A metal ion with 11 nuclei, in a field

An electron spin 1/2 has H = 1000 Sᶻ + Σ A S·I (model values, MHz) with 4 × ³¹P (I = 1/2, A = 10), 6 × ¹H (I = 1/2, A = 4) and 1 × ⁵⁹Co (I = 7/2, A = −60). Bound the lowest energy E at M = Sᶻ + Σ Iᶻ = −4, 0 and 3.

Bounds are rounded outwards (lower ones down, upper ones up), and the pieces' minima and the coefficients in Hψ/ψ are rounded down. Gains and percentages come from the printed bounds.

A star of bonds has no sign problem, so by Perron–Frobenius each group's total spin K is maximal in the lowest state, K = (2, 3, 7/2). Give each a piece A S·K + βSᶻ − μm, with m = Sᶻ + Kᶻ. These sum to H − μM if Σβ = 1000 + 2μ, and then E ≥ μM + the sum of their minima. Their lower Breit–Rabi levels are −A/4 − μm − ½√(A²(K+½)² + 2Aβm + β²), or AK/2 ± β/2 − μm in the stretched states m = ±(K+½). With μ = 0, β = (675, 325, 0) gives E ≥ −347.645 − 168.572 − 105.000 = −621.217 at every M.

Barta's bound is E ≥ min Hψ/ψ for any ψ > 0, with the off-diagonal elements made negative. View a group as 2K qubits with n up, and take ψ = Π zⁿ. To the diagonal energy, flip-flops add −Σ|A|z(2K − n)/2 with the electron up, and −Σ|A|n/(2z) with it down.

M = −4. The basis state Sᶻ = −1/2, Kᶻ = (2, −2, −7/2) gives E ≤ −(1000 + 10×2 − 4×2 + 60×7/2)/2 = −611. With μ = −2.07 the minima are:
  A = 10, β = 674, at m = 3/2: −2.5 + 3.105 − ½√(25² + 20220 + 674²) ≥ −344.041
  A = 4, β = 337, at m = −5/2: −1 − 5.175 − ½√(14² − 6740 + 337²) ≥ −169.749
  A = −60, β = −15.14, at m = −4 (stretched): −105 + 7.57 − 8.28 ≥ −105.710
So E ≥ −344.041 − 169.749 − 105.710 + 8.28 = −611.22. With z = (40, 16.3, 0.934), Hψ/ψ is at least:
  electron up, Σn = 4: −602.74 + 205n₁ + 34.6n₂ − 1.98n₃, least at (0, 0, 4): −610.66
  electron down, Σn = 5: −589 − 5.125n₁ − 2.123n₂ − 2.12n₃, least at (4, 1, 0): −611.623
So E ≥ −611.623 by Barta. Diagonalizing 35 states certifies [−611.121189, −611.121188], with ⟨Kᶻ⟩ ≈ (2.00, −2.00, −3.50).

M = 0. The basis state Sᶻ = −1/2, Kᶻ = (2, 2, −7/2) gives E ≤ −(1000 + 10×2 + 4×2 + 60×7/2)/2 = −619. With μ = −1.979 the minima are:
  A = 10, β = 610, at m = 3/2: −2.5 + 2.9685 − ½√(25² + 18300 + 610²) ≥ −312.192
  A = 4, β = 401, at m = 3/2: −1 + 2.9685 − ½√(14² + 4812 + 401²) ≥ −201.630
  A = −60, β = −14.958, at m = −4 (stretched): −105 + 7.479 − 7.916 ≥ −105.437
So E ≥ −312.192 − 201.630 − 105.437 = −619.259. With z = (33, 33, 1), Hψ/ψ is at least:
  electron up, Σn = 8: −677 + 170n₁ + 68n₂, least at (0, 1, 7): −609
  electron down, Σn = 9: −589 − 5.152n₁ − 2.061n₂, least at (4, 5, 0): −619.913
So E ≥ −619.913 by Barta. Diagonalizing 62 states certifies [−619.134238, −619.134237], with ⟨Kᶻ⟩ ≈ (2.00, 2.00, −3.50).

M = 3. The basis state Sᶻ = −1/2, Kᶻ = (2, 3, −3/2) gives E ≤ −(1000 + 10×2 + 4×3 + 60×3/2)/2 = −561. With μ = 26.7 the minima are:
  A = 10, β = 85, at m = 3/2: −2.5 − 40.05 − ½√(25² + 2550 + 85²) ≥ −93.541
  A = 4, β = 40, at m = 5/2: −1 − 66.75 − ½√(14² + 800 + 40²) ≥ −93.226
  A = −60, β = 928.4, at m = −2: 15 + 53.4 − ½√(240² + 222816 + 928.4²) ≥ −466.003
So E ≥ −93.541 − 93.226 − 466.003 + 80.1 = −572.67. With z = (31.73, 80.84, 6.456), Hψ/ψ is at least:
  electron up, Σn = 11: −2371.44 + 163.65n₁ + 163.68n₂ + 163.68n₃, least at (4, 6, 1): −571.08
  electron down, Σn = 12: −589 − 5.158n₁ − 2.025n₂ + 25.353n₃, least at (4, 6, 2): −571.076
So E ≥ −571.08 by Barta. Diagonalizing 45 states certifies [−570.4505, −570.4504], with ⟨Kᶻ⟩ ≈ (2.00, 3.00, −1.51).

Each bound's distance from the upper end of E's enclosure, relative to that end's gain below the basis state. The last two bounds optimize a log ψ that is quadratic in the n's:
M | gain | pieces | Barta | quadratic, lower | quadratic, upper
−4 | 0.121188 | 82% | 414% | −611.154 (27%) | −611.121180 (<0.01%)
0 | 0.134237 | 93% | 580% | −619.164 (22%) | −619.134220 (0.013%)
3 | 9.4504 | 23% | 6.7% | −570.58 (1.4%) | −570.4503 (<0.01%)